Do 6dσ and 6gσ cross in AlN¹⁹⁺?

An electron in ℝ³ has H = −½Δ − 13/r_A − 7/r_B in atomic units, with A and B fixed R apart. In ξ = (r_A+r_B)/R and η = (r_B−r_A)/R, the level 6dσ has axial angular momentum m = 0, 3 nodes in ξ and 2 nodes in η, and 6gσ has m = 0, one node in ξ and 4 nodes in η (the names are those of the united atom). Are their energies E(R) ever equal?

Bounds are rounded outwards (lower ones down, upper ones up). The column "apart by at least" and the percentage come from the printed bounds.

6dσ starts from charge 20's 6d as −50/9 − (260/81)R². 4sσ, 5pσ and 6dσ never cross, so at large R they end at −169/32 (n = 4 on A), −169/50 (n = 5 on A) and −169/72 (n = 6 on A), 6dσ with parabolic numbers n₁ = 3, n₂ = 2. There it is about −169/72 − 7/R + 63/(13R²).
6gσ starts from charge 20's 6g as −50/9 − 0.4863R². 2sσ, 3pσ, 4dσ, 5fσ and 6gσ never cross, so at large R they end at −169/8 (n = 2 on A), −169/18 (n = 3 on A), −49/8 (n = 2 on B), −169/32 (n = 4 on A) and −169/50 (n = 5 on A), 6gσ with parabolic numbers n₁ = 1, n₂ = 3. There it is about −169/50 − 7/R − 105/(13R²).
These series put 6dσ lower at small R and 6gσ lower at large R.

With E = −2p²/R², 2r_Ar_B(H−E) is the sum of X = −∂(ξ²−1)∂ + p²(ξ²−1) − 20Rξ on ξ > 1 and Y = −∂(1−η²)∂ + p²(1−η²) − 6Rη on |η| < 1. 6dσ pairs X's fourth eigenvalue α with Y's third β, and 6gσ the second with the fifth. As α + β grows with p and vanishes at the level, a level is above a trial energy exactly when its α + β > 0 there. On Laguerre and Legendre series, X and Y are diagonal plus a sum of squares. Dropping the squares beyond a cut gives exact floors under α and β, and zeroing the coefficients beyond it gives ceilings.
At R = 0.7 and p = 1.21, 6dσ has α ≤ −7.6 and β ≤ 7.2, so α + β ≤ −0.4; 6gσ has α ≥ −20.4 and β ≥ 20.8, so α + β ≥ 0.4. So 6dσ < −2(1.21/0.7)² < 6gσ.
At R = 1 and p = 1.75, 6dσ has α ≥ −7.1 and β ≥ 8.2, so α + β ≥ 1.1; 6gσ has α ≤ −22.2 and β ≤ 21.8, so α + β ≤ −0.4. So 6gσ < −2(1.75/1)² < 6dσ.
Hence they cross between 0.7 and 1. At 1, cuts at N Laguerre and L Legendre terms give:
N | L | 6gσ | 6dσ | apart by at least | time
5 | 6 | [−6.66, −6.25] | [−6.15, −5.81] | 0.1 | 7 ms
6 | 8 | [−6.292, −6.289] | [−5.855, −5.854] | 0.434 | 7 ms

Bisecting [0.7, 1], with cuts that enclose each level to 1/30 of their difference before rounding:
R | 6dσ | 6gσ | lower | N, L (each the larger of the two levels')
0.8 | [−6.06, −6.05] | [−5.96, −5.95] | 6dσ | 6, 8
0.9 | [−5.97, −5.95] | [−6.11, −6.09] | 6gσ | 6, 8
0.85 | [−6.011, −6.010] | [−6.022, −6.021] | 6gσ | 6, 9
0.82 | [−6.041, −6.039] | [−5.980, −5.978] | 6dσ | 6, 8
0.84 | [−6.021, −6.019] | [−6.008, −6.007] | 6dσ | 6, 9
0.845 | [−6.01506, −6.01505] | [−6.01431, −6.01428] | 6dσ | 7, 9
0.848 | [−6.0122, −6.0119] | [−6.0188, −6.0186] | 6gσ | 6, 9
0.846 | [−6.0141, −6.0140] | [−6.0158, −6.0157] | 6gσ | 7, 9
A crossing lies in [0.845, 0.846], a range of 0.12%. The product RE falls as R grows, by the virial theorem, so the energy there is between 0.846×(−6.0141)/0.845 ≥ −6.022 and 0.845×(−6.015)/0.846 ≤ −6.007, using long cuts for 6dσ's floor at 0.846 and its ceiling at 0.845.

There, uncertified, 6dσ has kinetic energy 5.18, ⟨ξ⟩ = 2.77 and ⟨η⟩ = −0.26 in its eigenfunctions of X and Y, and 6gσ has 7.25, 2.77 and −0.06, so the slopes differ by 2.07/0.845 ≈ 2.4. Both have m = 0, yet the non-crossing rule fails, because α is a further conserved quantity: about −7.61 for 6dσ and −21.2 for 6gσ.

Since RE falls, on a stretch [x, y] the difference 6dσ − 6gσ is at least (y × 6dσ's floor at y − x × 6gσ's ceiling at x)/y:
on [1.44, 2], (1.44×7.1 − 2×4.9)/2 ≥ 0.212;
on [1.22, 1.44], (1.22×6.7 − 1.44×5.4)/1.44 ≥ 0.276;
on [1.1, 1.22], (1.1×6.5 − 1.22×5.7)/1.22 ≥ 0.160;
on [1.026, 1.1], (1.026×6.34 − 1.1×5.75)/1.1 ≥ 0.163;
on [1, 1.026], (1×6.28 − 1.026×5.83)/1.026 ≥ 0.290.
That excludes a crossing from 1 to 2.